Quantum Max Cut on a graph with 6 vertices and 9 edges, with weights

On 6 qubits, hᵢⱼ = (1 − SWAPᵢⱼ)/2 projects on a singlet. Bound the top eigenvalue λ of Σ w hᵢⱼ over the 9 edges:
w = 3 on 1–3, 2–3, 4–5, 4–6
w = 2 on 3–4
w = 1 on 1–2, 2–4, 3–6, 5–6

Bounds are rounded outwards (lower ones down, upper ones up). Percentages come from the printed bounds, and the share of λ that the matching achieves is rounded down.

Any state's score bounds λ from below. A maximum cut, {1,2,5,6} | {3,4}, misses 1–2, 3–4, 5–6, and scores 14/2 as a product state. Singlets on the matching 1–3, 4–5 leave 1/4 on the other edges, and score 6 + 12/4 = 9.

From above, a star of d edges has Σh ≤ (d+1)/2, so the positive parts of 2⟨h⟩ − 1 form a fractional matching. Its dual, yᵢ + yⱼ ≥ w with y = 5/2 on {3,4} and 1/2 on {1,2,5,6}, gives λ ≤ (18 + 7)/2 = 12.5.

Squares of Hermitian operators are nonnegative, and expand by h² = h and {hᵢⱼ, hᵢₖ} = (hᵢⱼ + hᵢₖ − hⱼₖ)/2. Images are under (1 5)(2 6)(3 4).
  (5 − 3(h₁₃ + h₂₃) − (h₃₄ + h₃₆))² = 25 − 13.5(h₁₃ + h₂₃) − 5.5(h₃₄ + h₃₆) − 4.5h₁₂ − 1.5(h₁₄ + h₁₆ + h₂₄ + h₂₆) − 0.5h₄₆, weight 9, 2 images
  (7 − 4(h₁₃ + h₂₃) − 2h₃₄ − h₃₆)² = 49 − 26(h₁₃ + h₂₃) − 15h₃₄ − 8(h₃₆ + h₁₂) − 4(h₁₄ + h₂₄) − 2(h₁₆ + h₂₆) − h₄₆, weight 2, 2 images
  (10 − 6h₁₃ − 5h₂₃ − 2h₃₄ − h₃₆)² = 100 − 60h₁₃ − 52.5h₂₃ − 24h₃₄ − 12.5h₃₆ − 15h₁₂ − 6h₁₄ − 3h₁₆ − 5h₂₄ − 2.5h₂₆ − h₄₆, weight 1, 2 images
  (3 − 2(h₁₂ + h₁₃ + h₂₃))² = 9 − 6(h₁₂ + h₁₃ + h₂₃), weight 13, 2 images
The weighted sum is ≥ 0, with constant 2×9×25 + 2×2×49 + 2×100 + 2×13×9 = 1080. Dropping non-edges, each coefficient of −h should reach 104w:
  1–2, 5–6: 9×4.5 + 2×8 + 15 + 13×6 = 149.5
  1–3, 4–5: 9×13.5 + 2×26 + 60 + 13×6 = 311.5, short by 0.5 each
  2–3, 4–6: 9×13.5 + 9×0.5 + 2×26 + 2×1 + 52.5 + 1 + 13×6 = 311.5, short by 0.5 each
  2–4, 3–6: 9×1.5 + 9×5.5 + 2×4 + 2×8 + 5 + 12.5 = 104.5
  3–4: 2×9×5.5 + 2×2×15 + 2×24 = 207, short by 1
Since h ≤ 1, λ ≤ (1080 + 3)/104 < 10.4135.

Diagonalization certifies 10.10891 ≤ λ ≤ 10.10892. Measured from the lower end, the stars are 24% off and these squares 3.0%. At level k of a hierarchy, a semidefinite program finds the best sum of squares of degree-k polynomials in Paulis or swaps:
  Pauli level 1 (9 moments): λ ≤ 12.4709, 23% off
  swap level 1 (36 moments): λ ≤ 10.1359, 0.27% off
  Pauli level 2 (36 moments): λ ≤ 10.1144, 0.054% off
  swap level 2 (47 moments, 0.1 s): λ ≤ 10.10892, <0.001% off

Uncertified ⟨h⟩ at swap level 1 (in brackets, the top eigenstate), for one edge of each symmetry class: 0.01 (0.01) on 1–2, 0.79 (0.79) on 1–3, 0.70 (0.70) on 2–3, 0.35 (0.34) on 2–4, 0.26 (0.25) on 3–4.

Total spin 3 scores 0. For each lower total spin S, the top eigenvalue, and its bound from swap level 1 with ⟨hS²⟩ = S(S+1)⟨h⟩ imposed:
  S = 2, irrep [5,1], dimension 6 − 1 = 5: x/2 ≈ 6.218, where x³ − 20x² + 105x − 136 = 0; bound 6.219
  S = 1, irrep [4,2], dimension 15 − 6 = 9: 10.109; bound 10.115
  S = 0, irrep [3,3], dimension 20 − 15 = 5: x/2 ≈ 9.881, where x⁴ − 56x³ + 1116x² − 9136x + 24384 = 0; bound 9.881
Only S = 1 has a bound reaching λ.

By the printed squares alone, the matching achieves 9/10.4135 ≥ 86.4% of λ.